A particle in a polyomino of 14 squares

· · A B ·
· C D E F
G H I J ·
K L M N ·

A to N are unit squares. Bound the lowest eigenvalue λ of the continuum −∇² in the lettered region, with ψ = 0 on its walls. Then bound the probabilities of some well-occupied squares.

Bounds, including those on probabilities, are rounded outwards (lower ones down, upper ones up). Gaps and the probabilities' ranges come from the printed bounds.

Enlarging the region lowers λ, so the enclosing 5×4 box gives λ ≥ π²(1/25 + 1/16) ≥ 1.011. Rounding it into a disc of the same area 14 also lowers it (Faber–Krahn), so λ ≥ 2.4048²π/14 ≥ 1.297. Along a wall-to-wall chord of length ℓ, the kinetic energy is at least π²/ℓ² per unit probability. Summed over the axis-parallel chords through a point, 1/ℓ² is 1/16 + 1/16 = 1/8 in D, E, I, J, M and N; 1/16 + 1/9 = 25/144 in C, H and L; 1/16 + 1/4 = 5/16 in A, B, G and K; 1/16 + 1 = 17/16 in F. So λ ≥ π²/8 ≥ 1.233.

The inscribed 3×3 rectangle CDEHIJLMN gives λ ≤ 2π²/9 ≤ 2.194. A better trial state mixes the normalized ground states of three rectangles, each extended by zero: u₁ on CDEHIJLMN (3×3, level 2.194), u₂ on ABDEIJMN (2×4, level 3.085) and u₃ on GHIJKLMN (4×2, level 3.085). Where they overlap, (∫uᵢuⱼ, ∫∇uᵢ·∇uⱼ) is (0.722, 1.24) for u₁u₂ and u₁u₃; (0.360, 0.445) for u₂u₃. These are rounded to the safe side, and ψ = 10u₁ + 3u₂ + 3u₃ has ∫ψ² ≥ 211.12 and ∫|∇ψ|² ≤ 431.74, so λ ≤ 2.045.

Hersch's method gives each shared edge its own number p, and adds p∫ψ² over that edge to the energy on one side and −p∫ψ² on the other, which changes nothing in total. Each square then separates into intervals with these Robin coefficients at their ends (∞ at walls), and λ is at least the lowest square's level. The table gives each interval's two coefficients and its ground state, with rounded constants and coordinates measured within the square, and adds up the exact levels, each rounded down.

square | x ends: ground state | y ends: ground state | level ≥
A | (∞, 0.28): sin(1.73x) | (−1.42, ∞): sinh(1.17(1−y)) | 2.996 − 1.371 = 1.625
B | (−0.28, ∞): sin(1.37(1−x)) | (−1.08, ∞): sinh(0.494(1−y)) | 1.874 − 0.244 = 1.630
C | (∞, −0.75): sin(0.845x) | (−0.67, ∞): sin(0.963(1−y)) | 0.713 + 0.927 = 1.640
D | (0.75, 0.41): cos(1.02x − 0.64) | (−0.24, 1.42): sin(0.772(1−y) + 0.50) | 1.036 + 0.595 = 1.631
E | (−0.41, 2.89): sin(0.833(1−x) + 0.28) | (0.12, 1.08): cos(0.965y − 0.12) | 0.693 + 0.931 = 1.624
F | (−2.89, ∞): sinh(2.87(1−x)) | (∞, ∞): sin(πy) | −8.246 + 9.869 = 1.623
G | (∞, −1.53): sinh(1.33x) | (0.52, ∞): sin(1.85(1−y)) | −1.769 + 3.405 = 1.636
H | (1.53, −0.31): sin(0.724x + 0.44) | (0.56, 0.67): cos(1.05y − 0.49) | 0.524 + 1.111 = 1.635
I | (0.31, 0.56): cos(0.894x − 0.33) | (0.7, 0.24): cos(0.912y − 0.65) | 0.798 + 0.831 = 1.629
J | (−0.56, ∞): sin(1.10(1−x)) | (0.73, −0.12): cos(0.657y − 0.84) | 1.209 + 0.431 = 1.640
K | (∞, −0.89): sin(0.568x) | (∞, −0.52): sin(1.14y) | 0.322 + 1.309 = 1.631
L | (0.89, −0.2): cos(0.643x − 0.94) | (∞, −0.56): sin(1.10y) | 0.414 + 1.209 = 1.623
M | (0.2, 0.69): cos(0.885x − 0.22) | (∞, −0.7): sin(0.921y) | 0.782 + 0.847 = 1.629
N | (−0.69, ∞): sin(0.935(1−x)) | (∞, −0.73): sin(0.876y) | 0.874 + 0.767 = 1.641

Hence λ ≥ 1.623, set by F and L. Subdividing tightens this. Each row below uses the optimal p on its grid for the lower bound, and Rayleigh–Ritz with piecewise biquadratic functions for the upper one. Graded parts grow as 1:3:5:… from both ends.

parts per side | numbers p | functions | lower | upper | gap/upper | time
1 | 19 | 39 | 1.632 | 1.752 | 6.8% | 5 ms
2 equal | 94 | 189 | 1.678 | 1.740 | 3.6% | 10 ms
4 equal | 412 | 825 | 1.706 | 1.736 | 1.7% | 30 ms
8 equal | 1720 | 3441 | 1.720 | 1.734 | 0.81% | 0.1 s
8 graded | 1720 | 3441 | 1.7254 | 1.7321 | 0.39% | 0.2 s
16 graded | 7024 | 14049 | 1.7299 | 1.7319 | 0.12% | 0.9 s

The certificate's 1.623 closes 75% of the gap between Faber–Krahn's 1.297 and the upper bound 1.7319.

Add a potential ±v where the ground state has probability P. As a trial state it gives λ(±v) ≤ λ ± vP, so with λ ≤ 1.7319, Hersch's lower bounds on λ(+v) and λ(−v) confine P.

place | v | λ(+v) ≥ | λ(−v) ≥ | proved range of P | best trial state
I | 0.5 | 1.8631 | 1.5832 | 26.2% to 29.8% | 28.0%
D | 0.5 | 1.8049 | 1.6407 | 14.6% to 18.3% | 16.3%
H | 0.5 | 1.7965 | 1.6492 | 12.9% to 16.6% | 14.7%
J | 0.5 | 1.7700 | 1.6820 | 7.6% to 10.0% | 8.8%